# A lower bound from sets of anticommuting Pauli strings: one Si–C π bond and one lone pair of the molecule C=[SiH]S

The molecule CH₄SSi (SMILES C=[SiH]S). Bond lengths in Å: C–Si 1.75. We keep 4 electrons in 3 atom-centred combinations of RHF/6-31G* orbitals, and freeze the other 36. They are 1 = p(C), 2 = p(Si), 3 = sp(S). Only the Coulomb integrals (pp|qq) are kept, and the mean field of the others is included in h.

H = Σ h_pq E_pq + ½ Σ (pq|rs) (E_pq E_rs − δ_qr E_ps), where E_pq = a†_p↑ a_q↑ + a†_p↓ a_q↓. It is defined by these rounded integrals, in units of 10 millihartree, with h_pq = h_qp and (pq|rs) = (qp|rs) = (rs|pq). Any others are zero.
h11 = −97, h22 = −90, h33 = −155, h12 = −10
(11|11) = 57, (11|22) = 26, (11|33) = 14, (22|22) = 37, (22|33) = 20, (33|33) = 57

Proved bounds are rounded outwards, and the gaps between them come from the printed numbers. Means, estimates and other approximate numbers below are rounded one at a time, so a list of them can miss its exact total in the last digit, and one that shows as zero may just be small. The bounds and gains that are used to compare choices come from unrounded coefficients, so a proof with rounded ones can differ from them. Choices that are combined are tuned again together, so their gains do not simply add.

The aim is to bound the lowest energy E with two up and two down electrons from below, mainly by using which terms of H anticommute.

## Pauli strings

Give each spin orbital a qubit, and write a string as its 3 up qubits, a dot and its 3 down qubits. The Jordan–Wigner mapping turns an occupation into (1 − Z)/2, and a hop a†_p a_q + a†_q a_p into (XZ…ZX + YZ…ZY)/2, running from p to q. With fixed numbers of up and down electrons, exchanging X and Y in a half that has an even number of each, as all of ours do, leaves a string's mean unchanged, and so does exchanging the two halves, in a ground state that is even or odd under reversing all spins. So we may add up the coefficients of such equivalent strings, and later use whichever of them is convenient. Then E is the mean, in that ground state, of
−244.25 + 28.5 ZII·III + 25.5 IZI·III + 92.5 IIZ·III + 13 ZZI·III + 7 ZIZ·III + 14.25 ZII·ZII + 13 ZII·IZI + 7 ZII·IIZ + 10 IZZ·III + 9.25 IZI·IZI + 10 IZI·IIZ + 14.25 IIZ·IIZ − 20 XXI·III

Each string P has P² = 1, so 1 ± P = (1 ± P)²/2 is a square. Bounding every string by itself gives E ≥ −244.25 − 264.25 = −508.5.

## A trial state

H is small enough to diagonalize numerically, so we use the ground state and its energy to choose a short trial state, allowing up to nine configurations and 36 determinants in all. For an upper bound, mix these configurations, where |↑↓2⟩ means a†_1↑ a†_2↓ a†_3↑ a†_3↓ acting on the vacuum, and so on:
φ1 = |↑↓2⟩ − |↓↑2⟩
φ2 = |202⟩
φ3 = |022⟩
The determinant |↑↓2⟩ has the energy −97 − 90 − 2·155 + 57 + 26 + 2·14 + 2·20 = −346. By the Slater–Condon rules, the lower triangle of ⟨φi|H + 346|φj⟩ is
φ1: 0
φ2: −20, 12
φ3: −20, 0, 30
Take ψ = 10 φ1 + 8 φ2 + 5 φ3. Then ⟨ψ|H + 346|ψ⟩ = −3682 and ⟨ψ|ψ⟩ = 289, so E ≤ −346 − 3682/289 ≤ −358.74.

## Using the numbers of electrons

A term c P wastes |c| + c ⟨P⟩, which we work out, like the later slacks and sums of squares, from unrounded means. In ψ, the strings with only Z waste about 147.8, and the others waste 2.0. But the numbers of electrons are fixed, so
M↑ = 1 + ZII·III + IZI·III + IIZ·III
is zero. So we can add ½ (M B + B M) for any B, which is the product M B without the pairs of strings that anticommute. Each string in B adds its coefficient to all its products with a single Z, so it can reduce several of them at once. We can also subtract a product (1 ± P)(1 ± P′) of commuting strings, which is a square, and wastes little if one factor nearly vanishes in ψ. We let B have a constant, each single Z and each hop with a nonzero (pq|rr), and allow every product in which P and P′ are single Z, or are ZZ that share a Z. We expect good multiples to cancel the strings whose signs are wrong for ψ, and to leave large ones with the right sign, as the next step will need those. To find the multiples, we don't use ψ, but look ahead, and tune them for a high bound together with sets of anticommuting strings of any size, with a small penalty on the products. We keep those multiples throughout, though others may suit single strings or pairs better. With multiples that were tuned numerically, together with anticommuting sets, adding
M↑ (−15.5 − 5.5 ZII·III − 4.5 IZI·III − 5.5 IIZ·III − 7.5 III·ZII − 5.5 III·IZI − 4.5 III·IIZ)
and subtracting
9.75(1 + IIZ·III)(1 + III·IIZ) + 4(1 − ZIZ·III)(1 + ZII·ZII)
leaves the constant −289 and these strings.

| string | coefficient | mean in ψ |
| --- | --- | --- |
| IIZ·III | 47.5 | −1.00 |
| ZZI·III | 3 | −1.00 |
| ZII·ZII | 2.75 | −0.38 |
| ZII·IIZ | −1 | 0.13 |
| IZI·IZI | 3.75 | −0.38 |
| XXI·III | −20 | 0.90 |

The products waste about 1.4. Now the strings with only Z waste about 4.9 and the others 2.0, and bounding each by itself gives E ≥ −289 − 78 = −367.

## Pairs of anticommuting strings

Two strings anticommute when the number of places at which they have different letters, neither of them I, is odd. If all the strings in A = Σ c P anticommute with each other, their cross terms cancel and A² = Σ c². So for any r ≥ √(Σ c²), r + A ≥ (r + A)²/2r ≥ 0, and the whole set costs r in place of Σ |c|. We take r to be that root, rounded up. A small term x that joins a large term z then adds only about x²/2z. So we expect a string whose mean is small to do best with a partner that is large and already has the right sign. A large string can be divided among several sets, and it is best divided in proportion to the sizes of its partners.

Searching numerically through the three inequivalent pairs for the best bound, and then dropping any that add little, gives these.

| set | r | slack in ψ |
| --- | --- | --- |
| 2.75 ZII·ZII − 7.3 XXI·III | 7.81 | 0.19 |
| −ZII·IIZ − 2.7 XXI·III | 2.88 | 0.32 |
| 3.75 IZI·IZI − 10 XXI·III | 10.69 | 0.25 |

That leaves, outside any set,
47.5 IIZ·III + 3 ZZI·III
whose sizes add up to 50.5, with a slack of about 0.00 in ψ.
Hence E ≥ −289 − 7.81 − 2.88 − 10.69 − 50.5 = −360.88.

## Result

So −360.88 ≤ E ≤ −358.74 is proved for this Hamiltonian. The window is 2.14 wide (about 21 millihartree). Diagonalizing in floating point gives E ≈ −358.76, which isn't part of the proof.

# The same method for the π electrons of the singlet N[Si]N

The singlet H₄N₂Si (SMILES N[Si]N, with its heavy atoms numbered from the left). We keep 4 electrons in 3 localized RHF/6-31G* orbitals, and freeze the other 28. Filled in the mean field: 1 = p(N1), 2 = p(N3). Empty: 3 = p(Si). Only the repulsion integrals that round to at least 20 millihartree in size are kept, and the mean field of the others is included in h.

H = Σ h_pq E_pq + ½ Σ (pq|rs) (E_pq E_rs − δ_qr E_ps), where E_pq = a†_p↑ a_q↑ + a†_p↓ a_q↓. It is defined by these rounded integrals, in units of 10 millihartree, with h_pq = h_qp and (pq|rs) = (qp|rs) = (rs|pq). Any others are zero.
h11 = −140, h22 = −140, h33 = −94, h12 = −3, h13 = 6, h23 = 6
(11|11) = 58, (11|22) = 21, (11|33) = 30, (22|22) = 58, (22|33) = 30, (33|33) = 35
(13|13) = 5, (23|23) = 5
(11|13) = −10, (11|23) = 2, (22|13) = 2, (22|23) = −10

The aim is to bound the lowest energy E with two up and two down electrons from below, mainly by using which terms of H anticommute.

## Pauli strings

Give each spin orbital a qubit, and write a string as its 3 up qubits, a dot and its 3 down qubits. With fixed numbers of up and down electrons, exchanging X and Y in a half that has an even number of each, as all of ours do, leaves a string's mean unchanged, and so does exchanging the two halves, in a ground state that is even or odd under reversing all spins. So we may add up the coefficients of such equivalent strings, and later use whichever of them is convenient. Then E is the mean, in that ground state, of
−260.25 + 62.5 ZII·III + 62.5 IZI·III + 21.5 IIZ·III + 10.5 ZZI·III + 12.5 ZIZ·III + 14.5 ZII·ZII + 10.5 ZII·IZI + 15 ZII·IIZ + 12.5 IZZ·III + 14.5 IZI·IZI + 15 IZI·IIZ + 8.75 IIZ·IIZ − 6 XXI·III − 2 XIX·III + 6 XZX·III + 10 XZX·ZII − 2 XZX·IZI + 6 IXX·III − 2 ZXX·III − 2 IXX·ZII + 10 IXX·IZI + 5 XZX·XZX + 5 IXX·IXX

Bounding every string by itself gives E ≥ −260.25 − 316.25 = −576.5.

## A trial state

H is small enough to diagonalize numerically, so we use the ground state and its energy to choose a short trial state, allowing up to nine configurations and 36 determinants in all. For an upper bound, mix these configurations, where |220⟩ means a†_1↑ a†_1↓ a†_2↑ a†_2↓ acting on the vacuum, and so on:
φ1 = |220⟩
φ2 = |202⟩ + |022⟩
The determinant |220⟩ has the energy −2·140 − 2·140 + 58 + 58 + 4·21 = −360. By the Slater–Condon rules, the lower triangle of ⟨φi|H + 360|φj⟩ is
φ1: 0
φ2: 10, 190
Take ψ = 20 φ1 − φ2. Then ⟨ψ|H + 360|ψ⟩ = −210 and ⟨ψ|ψ⟩ = 402, so E ≤ −360 − 210/402 ≤ −360.52.

## Using the numbers of electrons

A term c P wastes |c| + c ⟨P⟩, which we work out, like the later slacks and sums of squares, from unrounded means. In ψ, the strings with only Z waste about 161.0, and the others waste 55.0. But the numbers of electrons are fixed, so
M↑ = 1 + ZII·III + IZI·III + IIZ·III
is zero. So we can add ½ (M B + B M) for any B, which is the product M B without the pairs of strings that anticommute. With multiples that were tuned numerically, together with anticommuting sets, adding
M↑ (−21.75 − 7.5 ZII·III − 7.5 IZI·III − 5 IIZ·III − 8.25 III·ZII − 8.25 III·IZI − 6.75 III·IIZ)
and subtracting
6.25(1 + ZII·III)(1 + III·ZII) + 6.25(1 + IZI·III)(1 + III·IZI) + 2(1 − IIZ·III)(1 − III·IIZ)
leaves the constant −316.5 and these strings.

| string | coefficient | mean in ψ |
| --- | --- | --- |
| ZII·III | 12.5 | −1.00 |
| IZI·III | 12.5 | −1.00 |
| IIZ·III | −8 | 0.99 |
| ZZI·III | −4.5 | 0.99 |
| ZII·IZI | −6 | 0.99 |
| XXI·III | −6 | 0.00 |
| XIX·III | −2 | 0.00 |
| XZX·III | 6 | 0.00 |
| XZX·ZII | 10 | 0.00 |
| XZX·IZI | −2 | 0.00 |
| IXX·III | 6 | 0.00 |
| ZXX·III | −2 | 0.00 |
| IXX·ZII | −2 | 0.00 |
| IXX·IZI | 10 | 0.00 |
| XZX·XZX | 5 | −0.10 |
| IXX·IXX | 5 | −0.10 |

The products waste about 0.2. Now the strings with only Z waste about 0.3 and the others 55.0, and bounding each by itself gives E ≥ −316.5 − 99.5 = −416.

## Pairs of anticommuting strings

Searching numerically through the 86 inequivalent pairs for the best bound, and then dropping any that add little, gives these.

| set | r | slack in ψ |
| --- | --- | --- |
| −6 ZII·IZI − 6 XXI·III | 8.49 | 2.55 |
| −6 IIZ·III + 6 XZX·III | 8.49 | 2.55 |
| 12.5 ZII·III + 10 XZX·ZII | 16.01 | 3.57 |
| −2 IIZ·III − 2 XZX·IZI | 2.83 | 0.85 |
| 6.6 IZI·III + 6 IYY·III | 8.92 | 2.35 |
| −XIX·III − 2 ZXX·III | 2.24 | 2.24 |
| −XIX·III − 2 IYY·ZII | 2.24 | 2.24 |
| 5.9 IZI·III + 5.4 IYY·IZI | 8 | 2.13 |
| −4.5 ZZI·III + 5 XZX·XZX | 6.73 | 1.78 |
| 4.6 IYY·IZI + 5 IYY·IXX | 6.8 | 6.30 |

Hence E ≥ −316.5 − 8.49 − 8.49 − 16.01 − 2.83 − 8.92 − 2.24 − 2.24 − 8 − 6.73 − 6.8 = −387.25.

## Larger sets

The same square shows that the means of anticommuting strings obey the uncertainty relation Σ ⟨P⟩² ≤ 1. The bound above, with its best shares, would be reached if each string had the mean −c/r of its set, or ±1 outside any set. A larger set can help only if those means break the relation. Repeat the numerical search, with sets of any size. Its result includes eight larger sets. The table has the three with the largest r, and for comparison four random sets, cut to their three largest strings. The last column is what each would add alone to the pairs' bound (computed, not proved).

| source | strings | means that reach the bound | their sum of squares | the same sum in ψ | gain |
| --- | --- | --- | --- | --- | --- |
| the search | IIZ·III, XZX·III, IXX·III | 0.71, −0.71, −0.67 | 1.46 | 0.98 | 1.7 |
| the search | ZII·III, XXI·III, XZX·ZII, XZX·XZX | −0.78, 0.71, −0.62, −0.74 | 2.05 | 1.00 | 3.3 |
| the search | IZI·III, XXI·III, IYY·IZI, IYY·IXX | −0.74, 0.71, −0.67, −0.74 | 2.04 | 1.00 | 4.1 |
| random | IZI·III, IXX·IZI, IYY·IXX | −0.74, −0.67, −0.74 | 1.54 | 1.00 | 2.5 |
| random | IIZ·III, XZX·III, IXX·IZI | 0.71, −0.71, −0.67 | 1.46 | 0.98 | 1.7 |
| random | ZII·IZI, XZX·III, IXX·IXX | 0.71, −0.71, −0.74 | 1.54 | 0.99 | 0.6 |
| random | XXI·III, XZX·ZII, IZI·XZX | 0.71, −0.62, 0.71 | 1.39 | 0.00 | 0.3 |

In full, that search gives these sets.

| set | r | slack in ψ |
| --- | --- | --- |
| 3.3 ZII·III − 0.6 XXI·III − 2 YIY·III | 3.91 | 0.63 |
| −8 IIZ·III + 6 XZX·III + 6 IXX·III | 11.67 | 3.75 |
| 3.3 IZI·III − 0.6 XXI·III − 2 ZXX·III | 3.91 | 0.63 |
| 9.2 ZII·III − 1.7 XXI·III + 5 XZX·ZII + 2.5 XZX·XZX | 10.9 | 1.50 |
| −3 ZII·IZI − 0.7 XXI·III + 2 XZX·ZII − 2 ZII·IXX + XZX·YZY | 4.3 | 1.23 |
| −4.5 ZZI·III + 3 XZX·ZII + 3 IXX·IZI + 1.5 XZX·XZX + 1.5 IXX·IYY | 6.54 | 1.79 |
| 9.2 IZI·III − 1.7 XXI·III + 5 IYY·IZI + 2.5 IYY·IXX | 10.9 | 1.50 |
| −3 ZII·IZI − 0.7 XXI·III − 2 XZX·IZI + 2 IZI·IXX + IYY·IXX | 4.3 | 1.23 |

Hence E ≥ −316.5 − 3.91 − 11.67 − 3.91 − 10.9 − 4.3 − 6.54 − 10.9 − 4.3 = −372.93.

## Result

So −372.93 ≤ E ≤ −360.52 is proved for this Hamiltonian. The window is 12.41 wide (about 124 millihartree). Diagonalizing in floating point gives E ≈ −360.56, which isn't part of the proof.

# The same method for one C–N π bond and one unpaired electron of the radical [C]#N

The radical CN (SMILES [C]#N). Bond lengths in Å: C–N 1.14. We keep 3 electrons in 3 localized ROHF/cc-pVDZ orbitals of the doublet, and freeze the other 10. Filled in the mean field: 1 = π(C–N). Half filled: 2 = sp(C). Empty: 3 = π*(C–N).

H = Σ h_pq E_pq + ½ Σ (pq|rs) (E_pq E_rs − δ_qr E_ps), where E_pq = a†_p↑ a_q↑ + a†_p↓ a_q↓. It is defined by these rounded integrals, in units of 5 millihartree, with h_pq = h_qp and (pq|rs) = (qp|rs) = (rs|pq). Any others are zero.
h11 = −296, h22 = −301, h33 = −219, h13 = −10
(11|11) = 108, (11|22) = 86, (11|33) = 107, (22|22) = 131, (22|33) = 96, (33|33) = 112
(12|12) = 4, (13|13) = 31, (23|23) = 9
(11|13) = −8, (22|13) = 21, (33|13) = −4
(12|23) = 5

The aim is to bound the lowest energy E with two up and one down electron from below, mainly by using which terms of H anticommute.

## Pauli strings

Give each spin orbital a qubit, and write a string as its 3 up qubits, a dot and its 3 down qubits. With fixed numbers of up and down electrons, exchanging X and Y in a half that has an even number of each, as all of ours do, leaves a string's mean unchanged. So we may add up the coefficients of such equivalent strings, and later use whichever of them is convenient. Then E is the mean, in the ground state, of
−461.25 + 33.25 ZII·III + 30 IZI·III − 10 IIZ·III + 33.25 III·ZII + 30 III·IZI − 10 III·IIZ + 20.5 ZZI·III + 19 ZIZ·III + 27 ZII·ZII + 21.5 ZII·IZI + 26.75 ZII·IIZ + 21.75 IZZ·III + 21.5 IZI·ZII + 32.75 IZI·IZI + 24 IZI·IIZ + 26.75 IIZ·ZII + 24 IIZ·IZI + 28 IIZ·IIZ + 20.5 III·ZZI + 19 III·ZIZ + 21.75 III·IZZ − 8 XIX·III + 2.5 XZX·III + 4 XZX·ZII − 10.5 XZX·IZI + 2 XZX·IIZ − 8 III·XIX + 2.5 III·XZX + 4 ZII·XZX − 10.5 IZI·XZX + 2 IIZ·XZX + 4 XXI·XXI + 5 XXI·IXX + 31 XZX·XZX + 5 IXX·XXI + 9 IXX·IXX

Bounding every string by itself gives E ≥ −461.25 − 609.25 = −1070.5.

## A trial state

H is small enough to diagonalize numerically, so we use the ground state and its energy to choose a short trial state, allowing up to nine configurations and 36 determinants in all. For an upper bound, mix these configurations, where |2↑0⟩ means a†_1↑ a†_1↓ a†_2↑ acting on the vacuum, and so on:
φ1 = |2↑0⟩
φ2 = |0↑2⟩
φ3 = |↑↑↓⟩ − 2|↑↓↑⟩ + |↓↑↑⟩
The determinant |2↑0⟩ has the energy −2·296 − 301 + 108 + 2·86 − 4 = −617. By the Slater–Condon rules, the lower triangle of ⟨φi|H + 617|φj⟩ is
φ1: 0
φ2: 31, 173
φ3: −15, 15, 393
Take ψ = 50 φ1 − 9 φ2 + 2 φ3. Then ⟨ψ|H + 617|ψ⟩ = −15855 and ⟨ψ|ψ⟩ = 2605, so E ≤ −617 − 15855/2605 ≤ −623.08.

## Using the numbers of electrons

A term c P wastes |c| + c ⟨P⟩, which we work out, like the later slacks and sums of squares, from unrounded means. In ψ, the strings with only Z waste about 351.5, because they can't all take their best signs at once, and the others waste 95.9. But the numbers of electrons are fixed, so
M↑ = 1 + ZII·III + IZI·III + IIZ·III
M↓ = −1 + III·ZII + III·IZI + III·IIZ
are zero. So we can add ½ (M B + B M) for any B, which is the product M B without the pairs of strings that anticommute. With multiples that were tuned numerically, together with anticommuting sets, adding
M↑ (3.75 − 9.75 ZII·III − 13.5 IZI·III − 8.25 IIZ·III − 16.25 III·ZII − 14.75 III·IZI − 17.5 III·IIZ + 8 XZX·III + 5.5 III·XZX) + M↓ (−16.75 − 9.25 ZII·III − 6.5 IZI·III − 10.5 IIZ·III + 0.25 III·ZII − 2.5 III·IZI − 19.25 III·IIZ + 10.5 XZX·III + 8 III·XZX)
and subtracting
(1 + IZI·III)(1 + III·IZI) + 1.25(1 − ZZI·III)(1 + ZII·ZII) + 1.5(1 − ZZI·III)(1 − ZII·IZI) + 1.25(1 + ZIZ·III)(1 − ZII·IZI)
leaves the constant −498.75 and these strings.

| string | coefficient | mean in ψ |
| --- | --- | --- |
| ZII·III | 36.5 | −0.93 |
| IZI·III | 25.75 | −0.99 |
| IIZ·III | −4 | 0.92 |
| III·IIZ | −25 | 0.93 |
| ZIZ·III | −0.25 | −0.99 |
| ZII·ZII | 0.25 | 0.98 |
| ZII·IZI | 0.25 | −0.92 |
| IZI·IZI | 9 | −1.00 |
| III·ZZI | 18.25 | −0.93 |
| XZX·ZII | 14.5 | −0.06 |
| XZX·IIZ | 12.5 | 0.06 |
| ZII·XZX | 9.5 | 0.06 |
| IZI·XZX | −5 | 0.09 |
| IIZ·XZX | 7.5 | −0.06 |
| XXI·XXI | 4 | 0.01 |
| XXI·IXX | 5 | −0.03 |
| XZX·XZX | 31 | −0.35 |
| IXX·XXI | 5 | −0.15 |
| IXX·IXX | 9 | 0.01 |

The products waste about 0.2. Now the strings with only Z waste about 6.8 and the others 90.9, and bounding each by itself gives E ≥ −498.75 − 222.25 = −721.

## Pairs of anticommuting strings

Searching numerically through the 78 inequivalent pairs for the best bound, and then dropping any that add little, gives these.

| set | r | slack in ψ |
| --- | --- | --- |
| 19.6 ZII·III + 14.5 XZX·ZII | 24.39 | 5.16 |
| 16.9 ZII·III + 12.5 XZX·IIZ | 21.03 | 6.02 |
| 7.95 III·ZZI + 9.5 ZII·XZX | 12.39 | 5.56 |
| 4.1 III·ZZI − 5 IZI·XZX | 6.47 | 2.18 |
| 6.2 III·ZZI + 7.5 IIZ·XZX | 9.74 | 3.47 |
| 4.5 IZI·III + 4 XXI·XXI | 6.03 | 1.61 |
| 5.6 IZI·III + 5 XXI·IYY | 7.51 | 1.84 |
| −4 IIZ·III + 4.3 XZX·XZX | 5.88 | 0.69 |
| −25 III·IIZ + 26.7 XZX·XZX | 36.58 | 3.90 |
| 5.6 IZI·III + 5 IYY·YYI | 7.51 | 1.21 |
| 10.05 IZI·III + 9 IYY·IXX | 13.5 | 3.63 |

That leaves, outside any set,
−0.25 ZIZ·III + 0.25 ZII·ZII + 0.25 ZII·IZI + 9 IZI·IZI
whose sizes add up to 9.75, with a slack of about 1.01 in ψ.
Hence E ≥ −498.75 − 24.39 − 21.03 − 12.39 − 6.47 − 9.74 − 6.03 − 7.51 − 5.88 − 36.58 − 7.51 − 13.5 − 9.75 = −659.53.

## Larger sets

Repeat the numerical search, with sets of any size. Its result includes seven larger sets. The table has the three with the largest r, and for comparison four random sets, cut to their three largest strings. The last column is what each would add alone to the pairs' bound (computed, not proved).

| source | strings | means that reach the bound | their sum of squares | the same sum in ψ | gain |
| --- | --- | --- | --- | --- | --- |
| the search | III·IIZ, ZII·XZX, XXI·IYY, XZX·XZX, IYY·IXX | 0.68, −0.77, −0.67, −0.73, −0.67 | 2.48 | 1.00 | 11.1 |
| the search | ZII·III, XZX·ZII, YYI·XXI, XXI·IYY, XZX·XZX | −0.80, −0.59, −0.67, −0.67, −0.73 | 2.42 | 1.00 | 9.8 |
| the search | IZI·III, XXI·XXI, XXI·IYY, IYY·YYI, IYY·IXX | −0.75, −0.67, −0.67, −0.67, −0.67 | 2.33 | 1.00 | 6.1 |
| random | ZII·XZX, XXI·IYY, IXX·XXI | −0.77, −0.67, −0.67 | 1.48 | 0.03 | 0.8 |
| random | ZII·XZX, XZX·XZX, IYY·XXI | −0.77, −0.73, −0.67 | 1.57 | 0.15 | 1.8 |
| random | IZI·XZX, XXI·YYI, IYY·YYI | 0.77, −0.67, −0.67 | 1.48 | 0.03 | 0.8 |
| random | IIZ·XZX, XXI·IXX, IXX·YYI | −0.77, −0.67, −0.67 | 1.48 | 0.03 | 0.8 |

In full, that search gives these sets.

| set | r | slack in ψ |
| --- | --- | --- |
| 21.8 ZII·III + 14.5 XZX·ZII + 1.6 YYI·XXI + 1.1 XXI·IYY + 9.1 XZX·XZX | 27.79 | 3.31 |
| 14.7 ZII·III + 9.8 XZX·IIZ + XXI·XXI + 0.8 YYI·IYY + 6.1 XZX·YZY | 18.74 | 3.47 |
| −25 III·IIZ + 9.5 ZII·XZX + 1.1 XXI·IYY + 9.3 XZX·XZX + 3.1 IYY·IXX | 28.51 | 2.49 |
| −4 IIZ·III + 2.7 XZX·IIZ + 1.7 XZX·XZX + 0.8 IXX·YYI + 0.6 IYY·IXX | 5.22 | 0.99 |
| 25.75 IZI·III + 1.4 XXI·XXI + 1.1 XXI·IYY + 4.2 IYY·YYI + 2.8 IYY·IXX | 26.31 | 0.23 |
| 6.6 III·ZZI − 5 IZI·XZX + 0.3 XXI·IYY + 0.9 IYY·IYY | 8.34 | 1.71 |
| 11.65 III·ZZI + 7.5 IIZ·XZX + 0.6 XXI·IXX + 4.8 XZX·YZY + 1.6 IYY·IYY | 14.77 | 1.73 |

That leaves, outside any set,
−0.25 ZIZ·III + 0.25 ZII·ZII + 0.25 ZII·IZI + 9 IZI·IZI
whose sizes add up to 9.75, with a slack of about 1.01 in ψ.
Hence E ≥ −498.75 − 27.79 − 18.74 − 28.51 − 5.22 − 26.31 − 8.34 − 14.77 − 9.75 = −638.18.

## Result

So −638.18 ≤ E ≤ −623.08 is proved for this Hamiltonian. The window is 15.10 wide (about 76 millihartree). Diagonalizing in floating point gives E ≈ −623.09, which isn't part of the proof.